A lower bound worked in full for formaldehyde oxide (H₂COO), (4e, 3o)

The model geometry is planar Cs, with these bond lengths in Å: C–O1 1.26; O1–O2 1.30; C–H1 1.09; C–H2 1.08. Angles: O2–O1–C 121°, H1–C–O1 119°, H2–C–O1 116°. Dihedral: H1–C–O1–O2 0°. H is the Coulomb Hamiltonian of 4 electrons in the 3 natural orbitals of a ¹A′ CASSCF/cc-pVDZ solution, with 10 inner orbitals (10 a′) kept full.

Orbitals (Cs labels; main atomic weights):
1 (a″): π(O1–O2); O2 2p 68%, O1 2p 31%
2 (a″): mixed π; C 2p 43%, O1 2p 37%
3 (a″): π*(C–O1, O1–O2); C 2p 56%, O1 2p 31%

With E_pq = Σ_σ a†_pσ a_qσ, and leaving out the constant energy of the nuclei and inner orbitals, H = Σ h_pq E_pq + ½ Σ (pq|rs)(E_pq E_rs − δ_qr E_ps). The integrals below, rounded to whole millihartrees (mEh), define this finite model, whose lower bounds say nothing about the continuum. Those not related to them by permutation symmetry are zero.
h₁₁ = −1929, h₂₂ = −1682, h₃₃ = −1403, h₁₂ = 140, h₁₃ = −44, h₂₃ = 244
(11|11) = 604, (22|22) = 471, (33|33) = 504, (11|22) = 424, (11|33) = 403, (22|33) = 477
(12|12) = 109, (13|13) = 87, (23|23) = 155
(11|12) = 59, (11|13) = −38, (11|23) = −146, (12|13) = −95, (12|22) = −55, (12|23) = 4, (12|33) = −66, (13|22) = 45, (13|23) = −21, (13|33) = 58, (22|23) = −32, (23|33) = −9

Enclose its lowest singlet energy E by a trial state and a certificate short enough to check.

Energy bounds are rounded outwards (lower ones down, upper ones up), and floors on eigenvalues are rounded down. Gaps come from the printed energies.

The determinant Φ with occupations |220⟩ has E₀ = 2h₁₁ + 2h₂₂ + (11|11) + (22|22) + 4(11|22) − 2(12|12) = −4669. These orthogonal functions have its spin:
E₃₂²Φ/2, with coupling to Φ (23|23) = 155, lies −2h₂₂ + 2h₃₃ − (22|22) + (33|33) − 4(11|22) + 4(11|33) + 2(12|12) − 2(13|13) = 551 above it
E₃₁²Φ/2, with coupling to Φ (13|13) = 87, lies −2h₁₁ + 2h₃₃ − (11|11) + (33|33) − 4(11|22) + 4(22|33) + 2(12|12) − 2(23|23) = 1072 above it
On Φ and these, H − E₀ has the lower triangle [0; 155, 551; 87, 109, 1072]. The coefficients 1, −0.25, −0.05 give E ≤ −4669 − 46.3575/1.065 ≤ −4712.52. Full CI, which is numerically exact, gives E ≤ −4712.542, so the correlation energy E₀ − E is 43.542 mEh.

On 4 electrons, H is a sum over pairs of K = (h + h′)/3 + v, where h and h′ act on the pair's two electrons and v is their repulsion. A singlet has on average 3 singlet and 3 triplet pairs. Each costs at least K's lowest eigenvalue for its spin (the D condition). The normalized pair 11 has 2×(−1929)/3 + 604 = −682.0, and 12 has (−1929 − 1682)/3 + 424 ± 109. Here are K's blocks, as rounded lower triangles, each with a floor on its eigenvalues that was proved by exact elimination.
Singlet 11, 12, 13, 22, 23, 33: [−682.0; 149.4, −670.7; −74.5, −159.7, −620.7; 109.0, −11.8, 5.7, −650.3; −134.4, 34.3, −40.3, 69.8, −396.3; 87.0, −29.7, 61.3, 155.0, 102.3, −431.3] ≥ −910.4
Triplet 12, 13, 23: [−888.7; 30.3, −794.7; −26.3, 1.7, −706.3] ≥ −901.1
So E ≥ −3×910.4 − 3×901.1 = −5434.5, a gap of 1658% of the correlation energy.

Holes give the Q condition. The full shell has the Fock elements F₁₁ = −1929 + 604 + 2×424 − 109 + 2×403 − 87 = 133, F₂₂ = −1682 + 471 + 2×424 − 109 + 2×477 − 155 = 327, F₃₃ = −1403 + 504 + 2×403 − 87 + 2×477 − 155 = 619, F₁₂ = 33, F₁₃ = 62 and F₂₃ = 6, and the energy tr(h + F) = −3935. Its 2 holes have −F for h and the same repulsion, and form one singlet pair.
Singlet 11, 12, 13, 22, 23, 33: [338.00; 36.77, 73.00; −141.42, −247.00, −262.00; 109.00, −124.45, 5.66, −183.00; −134.35, −13.00, −120.00, −53.74, −314.00; 87.00, −29.70, −5.66, 155.00, −21.21, −734.00] ≥ −777.55
So E ≥ −3935 − 777.55 = −4712.55, which is exact but for rounding, since any state of one pair is allowed.